Casimir inequalities for the spin-(½, 3/2) Heisenberg comb

Each cell n ∈ ℤ has spins aₙ and bₙ of lengths ½ and 3/2 (ħ = 1), and

H = Σₙ [aₙ·aₙ₊₁ + aₙ·bₙ].

Bound the ground-state energy per cell, e, in exact rationals by adding angular momenta.

Bounds and percentage ranges are rounded outwards (lower ends down, upper ends up). The gap and percentages come from the printed bounds.

Averaged over n, let x = ⟨aₙ·aₙ₊₁⟩ and y = ⟨aₙ·bₙ⟩, so that e = x + y. A block here is two groups of spins, with one coupling inside each and one between them. The pairs in a group of total length A add up to [A(A + 1) − Σs(s + 1)]/2, and groups of lengths A ≥ B have a scalar product in [−B(A + 1), AB]. A block's lowest level is a linear inequality on the means, and a linear program combines these.

Single bonds give x ≥ −3/4 and y ≥ −5/4, so e ≥ −3/4 − 5/4 = −2.

Blocks of three spins:
- a₁·(b₁ + a₂) ≥ −½×(2 + 1), so x + y ≥ −3/2 (the last optimum had −2).
Then e = (x + y) ≥ −3/2 = −1.5. An optimal point is x = −1/2, y = −1. Such blocks of four, five or six gain nothing in x and y alone.

All two-group blocks of up to six among seven consecutive spins (ordered a₁, b₁, a₂, …), with 10 unknowns, stay at −3/2.

From above, take products of blocks in which two groups at full length are coupled to their least total spin. The projection theorem gives the moments, and a bond between blocks has their product. Periods of 1, 2, 3 and 4 cells were searched.
- Single spins, repeated every two cells: point a₁, b₂ up and b₁, a₂ down. Then x = −1/4 and y = −3/4, so e ≤ −1.
- Pairs, repeated every two cells: couple b₁ with a₁ to total spin 1, pointing up, so that ⟨a₁·b₁⟩ = −5/4, ⟨bᶻ₁⟩ = 5/4 and ⟨aᶻ₁⟩ = −1/4; likewise b₂ with a₂, pointing down. Then x = −1/16 and y = −5/4, so e ≤ −21/16 = −1.3125.
- Up to five spins: nothing lower was found.

Numerically, locally translation-invariant density matrices on 8 spins certify e ≥ −1.4140 (1 s for the best cluster tried), and a matrix-product state of bond dimension 32 certifies e ≤ −1.4044 (3 s). The gap between the rational bounds −3/2 and −21/16 is 0.188, about 13% of |e| ≈ 1.4044. By the numerical bounds, the rational lower bound's own error is 45 to 51% of that gap.

The matrix-product state has x = −0.219 and y = −1.186 (uncertified).

With coupling J on the y bonds, e = x + Jy. Other blocks then matter too:
- a₂·(a₁ + a₃) ≥ −½×(1 + 1), so x ≥ −1/2.
- a₂·(a₁ + b₂ + a₃) ≥ −½×(5/2 + 1), so 2x + y ≥ −7/4.

J | optimal x, y | e ≥
0 to 1/2 | −1/2, −3/4 | −1/2 − (3/4)J
1/2 to 4 | −1/4, −5/4 | −1/4 − (5/4)J